From D towards DQG, one inequality at a time: acetaldehyde oxide (CH₃CHOO), (8e, 8o)

The model geometry is Cs, with these bond lengths in Å: C1–C2 1.47; C2–O1 1.26; O1–O2 1.32; C1–H1, C1–H2 1.10; C1–H3 1.09; C2–H4 1.09. Angles: O1–C2–C1 120°, O2–O1–C2 118°, H4–C2–C1 126°, H3–C1–C2 112°, H1–C1–C2 109°. Dihedrals: H1–C1–C2–O1 57°, O2–O1–C2–C1 0°, O1–C2–C1–H3 180°, H4–C2–C1–H3 0°. H is the Coulomb Hamiltonian of 8 electrons in the 8 natural orbitals of a ¹A′ CASSCF/cc-pVDZ solution, with 12 inner orbitals (11 a′, 1 a″) kept full. This finite model is defined by its integrals in double precision, and its lower bounds say nothing about the continuum.

Orbitals (Cs labels; main atomic weights):
1 (a′): σ(C1–H1, C1–H2); H1/H2 1s 43%, C1 2p 35%
2 (a″): σ(C1–H1, C1–H2); C1 2p 57%, H1/H2 1s 39%
3 (a′): σ(C2–O1); O1 2p 60%, C2 2p 26%
4 (a″): π(C2–O1); O1 2p 62%, C2 2p 33%
5 (a″): π*(C2–O1); C2 2p 58%, O1 2p 28%
6 (a′): σ*(C2–O1); C2 2p 35%, O1 2p 22%, C2 2s 20%
7 (a″): σ*(C1–H1, C1–H2); H1/H2 1s 55%, C1 2p 40%
8 (a′): σ*(C1–H1, C1–H2); H1/H2 1s 52%, C1 2s 24%

The determinant Φ with occupations |22220000⟩ lies at −227.6186 hartree. E is H's lowest singlet eigenvalue, in millihartree (mEh) from there, and −E will be called the correlation energy. Starting from the D lower bound, how much does each short violated inequality of type Q or G buy?

Energy bounds are rounded outwards (lower ones down, upper ones up). The gaps and percentages that follow come from the printed numbers.

⟨H⟩ is linear in the one- and two-electron density matrices (the moments), so its minimum under conditions that every state obeys is a lower bound, here certified in interval arithmetic. The minimizing moments are called the optimum. With annihilators a, occupations n = a†a and their total N, ⟨B†B⟩ ≥ 0 for any linear combination B of monomials aa (D), a†a† (Q) or a†a (G). The moments are spin-invariant, and obey the sum rules ⟨X(N − 8)⟩ = ⟨XS_z⟩ = 0 for X = 1 or a†a.

Full CI (900 ¹A′ functions) gives a state Ψ with the leading weights |22220000⟩ 0.937, |22202000⟩ 0.026, |22111100⟩ 0.012, |11220011⟩ 0.0070, |22020200⟩ 0.0046, |20220020⟩ 0.0042 and occupations 1.983, 1.980, 1.977, 1.932, 0.068, 0.024, 0.019, 0.018. Ψ proves E ≤ −111.38 and is numerically exact, so a lower bound's gap to that is its own slack. D gives E ≥ −5997.1, a gap of 5284% of the correlation energy, and DQG gives E ≥ −116.46 (4.6%, in 0.2 s). Each step below finds a few monomials that expose a violation in the last optimum, imposes the condition on all their combinations (a small block of its matrix), and minimizes again. Progress is given as a share of the way from D to DQG. Moments are uncertified, and those of the D optimum include the occupations 3.848, 0.002, 3.748, 0.002, 0.000, 0.249, 0.000, 0.150.

Step 1. The optimum violates G on orbitals 1 [σ(C1–H1, C1–H2)] and 3 [σ(C2–O1)]. For B = a†₁↑a₃↓, B†B = (1−n₁↑)n₃↓ = n₃↓ − n₁↑n₃↓ has the mean 0.009 in Ψ, but −5.338 in that optimum. Then E ≥ −5309.0, up by 688.1, and 12% of the way.

Step 2. The optimum violates G on orbitals 2 [σ(C1–H1, C1–H2)] and 3 [σ(C2–O1)]. For B = a†₃↑a₂↓, B†B = n₂↓(1−n₃↑) = n₂↓ − n₂↓n₃↑ has the mean 0.011 in Ψ, but −3.873 in that optimum. Then E ≥ −4213.3, up by 1095.7, and 30% of the way.

Step 3. The optimum violates G on orbitals 1 [σ(C1–H1, C1–H2)] and 4 [π(C2–O1)]. For B = a†₁↑a₄↓, B†B = (1−n₁↑)n₄↓ = n₄↓ − n₁↑n₄↓ has the mean 0.008 in Ψ, but −4.172 in that optimum. Then E ≥ −4099.3, up by 114.0, and 32% of the way.

Step 4. The optimum violates G on orbitals 2 [σ(C1–H1, C1–H2)] and 4 [π(C2–O1)]. For B = a†₂↑a₄↓, B†B = (1−n₂↑)n₄↓ = n₄↓ − n₂↑n₄↓ has the mean 0.009 in Ψ, but −1.842 in that optimum. Then E ≥ −3836.6, up by 262.7, and 37% of the way.

Step 5. The optimum violates G on orbitals 3 [σ(C2–O1)] and 8 [σ*(C1–H1, C1–H2)]. For B = a†₃↑a₈↓, B†B = (1−n₃↑)n₈↓ = n₈↓ − n₃↑n₈↓ has the rounded mean 0.000 in Ψ, but −3.865 in that optimum. Then E ≥ −3473.4, up by 363.2, and 43% of the way.

Step 6. The optimum violates G on orbitals 3 [σ(C2–O1)] and 7 [σ*(C1–H1, C1–H2)]. For B = a†₃↑a₇↓, B†B = (1−n₃↑)n₇↓ = n₇↓ − n₃↑n₇↓ has the rounded mean 0.000 in Ψ, but −1.041 in that optimum. Then E ≥ −3421.4, up by 52.0, and 44% of the way.

Step 7. The optimum violates G on orbitals 1 [σ(C1–H1, C1–H2)], 4 [π(C2–O1)] and 8 [σ*(C1–H1, C1–H2)]. Take B₁ = a†₁↑a₄↓ and B₂ = a†₈↑a₄↓.
rounded mean of | Ψ | after step 6
B₁†B₁ = (1−n₁↑)n₄↓ = n₄↓ − n₁↑n₄↓ | 0.008 | 0.000
B₂†B₂ = n₄↓(1−n₈↑) = n₄↓ − n₄↓n₈↑ | 0.957 | −0.307
B₁†B₂ = −n₄↓a†₈↑a₁↑ | 0.000 | −1.052
The last column's −0.307 for B₂ is already impossible, and the cross term makes it worse. For B = B₁ + B₂, ⟨B†B⟩ = 0.000 − 0.307 − 2×1.052 = −2.411, against 0.965 in Ψ. Then E ≥ −3221.1, up by 200.3, and 47% of the way.

Step 8. The optimum violates G on orbitals 2 [σ(C1–H1, C1–H2)], 4 [π(C2–O1)], 5 [π*(C2–O1)] and 7 [σ*(C1–H1, C1–H2)]. Take B₁ = a†₇↑a₅↓ and B₂ = a†₂↑a₄↓.
rounded mean of | Ψ | after step 7
B₁†B₁ = n₅↓(1−n₇↑) = n₅↓ − n₅↓n₇↑ | 0.034 | 0.359
B₂†B₂ = (1−n₂↑)n₄↓ = n₄↓ − n₂↑n₄↓ | 0.009 | 0.000
B₁†B₂ = a†₅↓a₇↑a†₂↑a₄↓ = a†₂↑a†₅↓a₇↑a₄↓ | 0.002 | −1.402
In the last column B₂ has a mean square of about zero, which by Cauchy–Schwarz leaves no room for such a cross term. For B = B₁ + B₂, ⟨B†B⟩ = 0.359 + 0.000 − 2×1.402 = −2.445, against 0.047 in Ψ. Then E ≥ −3037.0, up by 184.1, and 50% of the way.

Step 9. The optimum violates G on orbitals 1 [σ(C1–H1, C1–H2)], 4 [π(C2–O1)] and 5 [π*(C2–O1)]. Take B₁ = a†₅↑a₁↑ and B₂ = a†₄↑a₁↑.
rounded mean of | Ψ | after step 8
B₁†B₁ = n₁↑(1−n₅↑) = n₁↑ − n₁↑n₅↑ | 0.958 | −0.228
B₂†B₂ = n₁↑(1−n₄↑) = n₁↑ − n₁↑n₄↑ | 0.034 | −0.282
B₁†B₂ = −n₁↑a†₄↑a₅↑ | 0.000 | 0.809
The last column's −0.282 for B₂ is already impossible, and the cross term makes it worse. For B = B₁ − B₂, ⟨B†B⟩ = −0.228 − 0.282 − 2×0.809 = −2.128, against 0.992 in Ψ. Then E ≥ −3023.4, up by 13.6, and 51% of the way.

Step 10. The optimum violates G on orbitals 2 [σ(C1–H1, C1–H2)] and 5 [π*(C2–O1)]. For B = a†₂↑a₅↓, B†B = (1−n₂↑)n₅↓ = n₅↓ − n₂↑n₅↓ has the mean 0.001 in Ψ, but −0.787 in that optimum. Then E ≥ −2962.1, up by 61.3, and 52% of the way.

Some later steps, taken in the same way:
step | type | the block's lowest eigenvalue | E ≥ | of the way | gap over −E
15 | G | −0.53 | −2661.3 | 57% | 2289%
20 | G | −0.65 | −2432.9 | 61% | 2084%
30 | G | −0.39 | −2014.7 | 68% | 1709%
40 | Q | −0.35 | −1429.0 | 78% | 1183%

At step 10, withdrawing the block of step 1, 2, 3, 4, 5, 6, 7, 8, 9 or 10 would cost 2949.8, 2292.8, under 0.1, under 0.1, 873.7, 320.9, 300.8, 158.2, 23.7 or 61.3 mEh. After step 40, the whole matrices still have an eigenvalue of −0.58 in Q and −3.1 in G.